The Hartree–Fock weight in H₂CSc⁺, from energy moments

H₂CSc⁺ is planar (yz), with C–Sc in that order along the twofold axis z. It has C–H = 1.11 Å, C–Sc = 1.86 Å and ∠HCSc = 124°. Ĥ is the Coulomb Hamiltonian of 6 electrons (22 more are frozen) in 11 orbitals: 3b₂² 8a₁² 3b₁² of Hartree–Fock (RHF) in def2-TZVP, and the 8 virtual combinations closest to the MINAO space. Its rounded integrals define a finite-basis problem, not the continuum one. Energies are in mEh, with totals counted from E(RHF) = −798.468 Eh. The Fock levels are 3b₂ −693 (58% on C), 8a₁ −575 (63% on C), 3b₁ −461 (54% on C), 9a₁ −178 (98% on Sc), 1a₂ −65, 10a₁ −65, 4b₂ −46 (94% on Sc), 4b₁ 0.4 (55% on Sc), 11a₁ 51 (71% on Sc), 12a₁ 421 (54% on H) and 5b₂ 468 (55% on H). Percentages are uncertified weights of orbitals on sets of like atoms and, below, of vectors in excitations i → a of the RHF determinant (only the largest are listed).

ψ is the lowest of 2361 ¹A₁ states (in C₂v), with energy E₀. Bound w = |⟨Φ|ψ⟩|², for the RHF determinant Φ, from its Lanczos coefficients a_k (diagonal) and b_k, which encode its energy moments, and a sharp floor under the second level. Bounds are rounded outwards. Widths are taken from the printed bounds; other table entries, intermediate steps and diagnostics use unrounded values.

As exceptions, (V/D)², the share of the variance and the share of the slack come from the printed numbers.

The second ¹A₁ level (50% 8a₁ → 10a₁), rounded down, is β = 58. A verified Cholesky factorization of Ĥ − β plus a rank-one term proves that only ψ lies below it (this step needs the whole matrix, and is not timed below). So w is Φ's whole weight below 58. These are the heaviest excitations in ψ, each with the norm V and mean energy D of its part of ĤΦ, and the first-order weight (V/D)² (all uncertified):
excitation | coupling V | energy D | (V/D)² | weight in ψ
3b₁² → 4b₁² | 125 | 421 | 0.088 | 0.039
8a₁ 3b₁ → 4b₁ 11a₁ | 152 | 758 | 0.040 | 0.024
8a₁² → 11a₁² | 73 | 835 | 0.0076 | 0.0050
8a₁ → 11a₁ | 0 | – | 0 | 0.0039
3b₂² → 5b₂² | 105 | 1587 | 0.0044 | 0.0034

Their V² make up 65% of the variance, b₁² = 291.80². With a₁ = 0, Cantelli's inequality gives w ≥ 58²/(58² + 291.80²) ≈ 0.038. Next, a₂ = 1226.83, so the Ritz values are 613.415 ∓ √(613.415² + 291.80²) = −65.87 and 1292.70. As E₀ is below the first, averaging (Ĥ − 1292.70)² in Φ gives w ≤ (291.80² + 1292.70²)/1358.57² ≈ 0.952 (Gauss). For the other side, the pivots of the Lanczos matrix minus β start from d₁ = −58, with d₂ = 1226.83 − 58 + 291.80²/58 = 2636.9. Closing the chain with a* = β + b₂²/d₂ = 58 + 642.84²/2636.9 = 214.7 makes β an eigenvalue, with the levels −199.2, 58 and 1582.7 (Gauss–Radau) and the lowest eigenvector (1, −0.6825, 1.0601). No spectrum with these moments has less weight below β (Chebyshev–Markov–Stieltjes), so w ≥ 1/(1 + 0.6825² + 1.0601²) ≈ 0.386.

Repeating this for 10 steps (34 ms to find a_k and b_k), the lowest levels also enclose E₀ (Lehmann, Ritz). The last column uses the uncertified w = 0.90049:
k | a_k | b_k | d_k | a* | E₀ ≥ | E₀ ≤ | w ≥ | w ≤ | width/(1 − w)
1 | 0 | 292 | −58 | −1410 | −1468.1 | 0 | 0.038 | 1 | 9.7
2 | 1227 | 643 | 2637 | 215 | −199.2 | −65.8 | 0.386 | 0.952 | 5.7
3 | 1855 | 1047 | 1640 | 726 | −116.9 | −78.0 | 0.651 | 0.927 | 2.8
4 | 2774 | 1369 | 2048 | 973 | −95.2 | −81.6 | 0.791 | 0.915 | 1.2
5 | 3520 | 1766 | 2548 | 1282 | −88.0 | −82.8 | 0.854 | 0.910 | 0.56
6 | 3161 | 1305 | 1878 | 965 | −85.4 | −83.4 | 0.882 | 0.907 | 0.25
7 | 2347 | 1204 | 1383 | 1106 | −84.58 | −83.70 | 0.892 | 0.905 | 0.13
8 | 2995 | 1412 | 1889 | 1114 | −84.21 | −83.82 | 0.8972 | 0.9030 | 0.058
9 | 2743 | 1499 | 1630 | 1437 | −84.08 | −83.87 | 0.8991 | 0.9024 | 0.033
10 | 2874 | 1672 | 1438 | 2002 | −84.03 | −83.91 | 0.8998 | 0.9020 | 0.022

At k = 3, 90% of the slack is in the lower bound, whose spectrum puts 0.30 at 58. The true second level has 0.0017, and the heaviest excited levels have 0.0084 at 340 (39% 3b₁² → 4b₁²), 0.0075 at 578 (18% 8a₁ 3b₁ → 4b₁ 11a₁) and 0.013 at 743 (7.9% 3b₂ 8a₁ 3b₁ → 9a₁ 1a₂ 10a₁), uncertified. Lowering β to −13 or −56 would leave w ≥ 0.325 or 0.038. Knowing E₀ = −84.00 would give Eckart's w ≥ 58/142.00 ≈ 0.408, and Gordon's w ≤ 1/(1 + (84.00/291.80)²) ≈ 0.924, and then [0.808, 0.909] at k = 2, [0.872, 0.905] at k = 3 and [0.890, 0.904] at k = 4.

Varying C–Sc, with new orbitals each time:
C–Sc | b₁ | a₂ | b₂ | β | w ≥ (Cantelli) | w at k = 2 | w later | heaviest excitation
1.60 Å | 293 | 1369 | 637 | 95 | 0.095 | [0.547, 0.960] | [0.9294, 0.9339] at k = 7 | 1.8% 8a₁ 3b₁ → 4b₁ 11a₁
1.86 Å | 292 | 1227 | 643 | 58 | 0.038 | [0.386, 0.952] | [0.8991, 0.9024] at k = 9 | 3.9% 3b₁² → 4b₁²
2.00 Å | 284 | 1152 | 636 | 36 | 0.015 | [0.288, 0.949] | [0.8670, 0.8705] at k = 11 | 5.9% 3b₁² → 4b₁²
2.20 Å | 266 | 1095 | 633 | 6 | 0.0005 | [0.146, 0.950] | [0.7946, 0.7982] at k = 13 | 8.2% 3b₁² → 4b₁²

So w falls at each step from 1.60 Å to 2.20 Å.